Three-spin clusters in a Heisenberg magnet on an open chain of eight sites

Site i has spin sᵢ and spin vector Sᵢ (ħ = 1). Enclose the lowest eigenvalue E₀ of
  (a) H = S₁·S₂ − S₂·S₃ + 4S₃·S₄ + S₄·S₅ + 4S₅·S₆ − S₆·S₇ + S₇·S₈, with all spins 1/2
  (b) H = 2S₁·S₂ + 3S₂·S₃ + 2S₃·S₄ + 2S₄·S₅ + 2S₅·S₆ + 3S₆·S₇ + 2S₇·S₈, with all spins 1/2
  (c) H = S₁·S₂ + 2S₂·S₃ + S₃·S₄ + 2S₄·S₅ + 2S₅·S₆ + S₆·S₇ + S₇·S₈, with all spins 1/2

Bounds are rounded outwards (lower ones down, upper ones up). Percentages come from the rounded numbers as printed.

(a) Giving each term its own lowest eigenvalue, E₀ ≥ −35/4. On the doublets of three spins ½, the swaps 2Sᵢ·Sⱼ + ½ act as reflections in mirrors 60° apart. So a cluster with couplings u, v, w has the levels −(u + v + w)/4 ± R/2, with R² = u² + v² + w² − uv − uw − vw, and a quartet at (u + v + w)/4. Split H into these parts:
  S₁·S₂ − (1/3)S₂·S₃ has R² = 1 + 1/9 + 1/3 = 13/9, minimum −1/6 − √13/6
  −(2/3)S₂·S₃ + 2S₃·S₄ has R² = 4/9 + 4 + 4/3 = 52/9, minimum −1/3 − √13/3
  2S₃·S₄ + (1/2)S₄·S₅ has R² = 4 + 1/4 − 1 = 13/4, minimum −5/8 − √13/4
  (1/2)S₄·S₅ + 2S₅·S₆ has R² = 1/4 + 4 − 1 = 13/4, minimum −5/8 − √13/4
  2S₅·S₆ − (2/3)S₆·S₇ has R² = 4 + 4/9 + 4/3 = 52/9, minimum −1/3 − √13/3
  −(1/3)S₆·S₇ + S₇·S₈ has R² = 1/9 + 1 + 1/3 = 13/9, minimum −1/6 − √13/6
The shared terms add up: −1/3 − 2/3 = −1 for S₂·S₃; 2 + 2 = 4 for S₃·S₄, S₅·S₆; 1/2 + 1/2 = 1 for S₄·S₅; −2/3 − 1/3 = −1 for S₆·S₇. So E₀ ≥ −9/4 − 3√13/2 ≥ −7.6584.

For an upper bound, take the state with
  the singlets S₁·S₂ = S₃·S₄ = S₅·S₆ = S₇·S₈ = −3/4
A bond between separate factors of the state gives ⟨Sᵢᶻ⟩⟨Sⱼᶻ⟩. This gives ⟨H⟩ = −3/4 + 4·(−3/4) + 4·(−3/4) − 3/4 = −15/2 = −7.5.

Hence −7.6584 ≤ E₀ ≤ −7.5, a gap of 2.1% of the trial energy's depth below the spectrum's mean (at 0). Numerically (uncertified) E₀ ≈ −7.5931, so the upper bound has 59% of the slack.

(b) Term by term, E₀ ≥ −12. Split H into these parts:
  2S₁·S₂ + 2S₂·S₃ has R² = 4 + 4 − 4 = 4, minimum −2
  S₂·S₃ + S₃·S₄ has R² = 1 + 1 − 1 = 1, minimum −1
  S₃·S₄ + S₄·S₅ has R² = 1, minimum −1
  S₄·S₅ + S₅·S₆ has R² = 1, minimum −1
  S₅·S₆ + S₆·S₇ has R² = 1, minimum −1
  2S₆·S₇ + 2S₇·S₈ has R² = 4, minimum −2
Here 2 + 1 = 3 for S₂·S₃; 1 + 1 = 2 for S₃·S₄, S₄·S₅, S₅·S₆; 1 + 2 = 3 for S₆·S₇. So E₀ ≥ −8.

For an upper bound, take 3a − 3b − 2c − 2d, where a = (1,2)(3,4)(5,6)(7,8), b = (1,8)(2,3)(4,5)(6,7), c = (1,2)(3,4)(5,8)(6,7), d = (1,4)(2,3)(5,6)(7,8) are products of singlets (↑↓ − ↓↑)/√2. Between two of them, Sᵢ·Sⱼ is −3/4 or 3/4 times the overlap if their bonds link i to j in an odd or even number of steps, and otherwise 0. So
  ⟨a|H|a⟩ = (3/4)(−2 − 2 − 2 − 2) = −6
  ⟨a|b⟩ = −1/8, ⟨a|H|b⟩ = (−3/32)(−2 − 3 − 2 − 2 − 2 − 3 − 2) = 3/2
  ⟨a|c⟩ = −1/2, ⟨a|H|c⟩ = (−3/8)(−2 − 2 − 2 − 3 − 2) = 33/8
  ⟨a|d⟩ = −1/2, ⟨a|H|d⟩ = (−3/8)(−2 − 3 − 2 − 2 − 2) = 33/8
  ⟨b|H|b⟩ = (3/4)(−3 − 2 − 3) = −6
  ⟨b|c⟩ = 1/4, ⟨b|H|c⟩ = (3/16)(−2 − 3 − 2 − 2 − 3) = −9/4
  ⟨b|d⟩ = 1/4, ⟨b|H|d⟩ = (3/16)(−3 − 2 − 2 − 3 − 2) = −9/4
  ⟨c|H|c⟩ = (3/4)(−2 − 2 − 3) = −21/4
  ⟨c|d⟩ = 1/4, ⟨c|H|d⟩ = (3/16)(−2 − 3 − 2 − 2 − 3 − 2) = −21/8
  ⟨d|H|d⟩ = (3/4)(−3 − 2 − 2) = −21/4
and ⟨H⟩ = [9·(−6) − 18·(3/2) − 12·(33/8) − 12·(33/8) + 9·(−6) + 12·(−9/4) + 12·(−9/4) + 4·(−21/4) + 8·(−21/8) + 4·(−21/4)]/[9 − 18·(−1/8) − 12·(−1/2) − 12·(−1/2) + 9 + 12·(1/4) + 12·(1/4) + 4 + 8·(1/4) + 4] = −1404/193 ≤ −7.2746.

Hence −8 ≤ E₀ ≤ −7.2746, a gap of 10% of the trial energy's depth below the spectrum's mean (at 0). Numerically E₀ ≈ −7.4896, so the lower bound has 70% of the slack.

(c) Term by term, E₀ ≥ −15/2. Split H into these parts:
  S₁·S₂ + S₂·S₃ has R² = 1, minimum −1
  S₂·S₃ + S₃·S₄ has R² = 1, minimum −1
  2S₄·S₅ + 2S₅·S₆ has R² = 4, minimum −2
  S₆·S₇ + S₇·S₈ has R² = 1, minimum −1
Here 1 + 1 = 2 for S₂·S₃. So E₀ ≥ −5.

For an upper bound, take 5a + 4b − 2c − 2d, where a = (1,2)(3,4)(5,6)(7,8), b = (1,6)(2,3)(4,5)(7,8), c = (1,3)(2,5)(4,6)(7,8), d = (1,8)(2,3)(4,5)(6,7). So
  ⟨a|H|a⟩ = (3/4)(−1 − 1 − 2 − 1) = −15/4
  ⟨a|b⟩ = 1/4, ⟨a|H|b⟩ = (3/16)(−1 − 2 − 1 − 2 − 2 − 1) = −27/16
  ⟨a|c⟩ = 1/4, ⟨a|H|c⟩ = (3/16)(−1 + 2 − 1 + 2 − 2 − 1) = −3/16
  ⟨a|d⟩ = −1/8, ⟨a|H|d⟩ = (−3/32)(−1 − 2 − 1 − 2 − 2 − 1 − 1) = 15/16
  ⟨b|H|b⟩ = (3/4)(−2 − 2 − 1) = −15/4
  ⟨b|c⟩ = 1/4, ⟨b|H|c⟩ = (3/16)(1 − 2 − 1 − 2 + 2 − 1) = −9/16
  ⟨b|d⟩ = −1/2, ⟨b|H|d⟩ = (−3/8)(−2 − 2 − 1 − 1) = 9/4
  ⟨c|H|c⟩ = (3/4)(−1) = −3/4
  ⟨c|d⟩ = −1/8, ⟨c|H|d⟩ = (−3/32)(1 − 2 − 1 − 2 + 2 − 1 − 1) = 3/8
  ⟨d|H|d⟩ = (3/4)(−2 − 2 − 1) = −15/4
and ⟨H⟩ = [25·(−15/4) + 40·(−27/16) − 20·(−3/16) − 20·(15/16) + 16·(−15/4) − 16·(−9/16) − 16·(9/4) + 4·(−3/4) + 8·(3/8) + 4·(−15/4)]/[25 + 40·(1/4) − 20·(1/4) − 20·(−1/8) + 16 − 16·(1/4) − 16·(−1/2) + 4 + 8·(−1/8) + 4] = −159/34 ≤ −4.6764.

Hence −5 ≤ E₀ ≤ −4.6764, a gap of 6.9% of the trial energy's depth below the spectrum's mean (at 0). Numerically E₀ ≈ −4.7580, so the lower bound has 75% of the slack.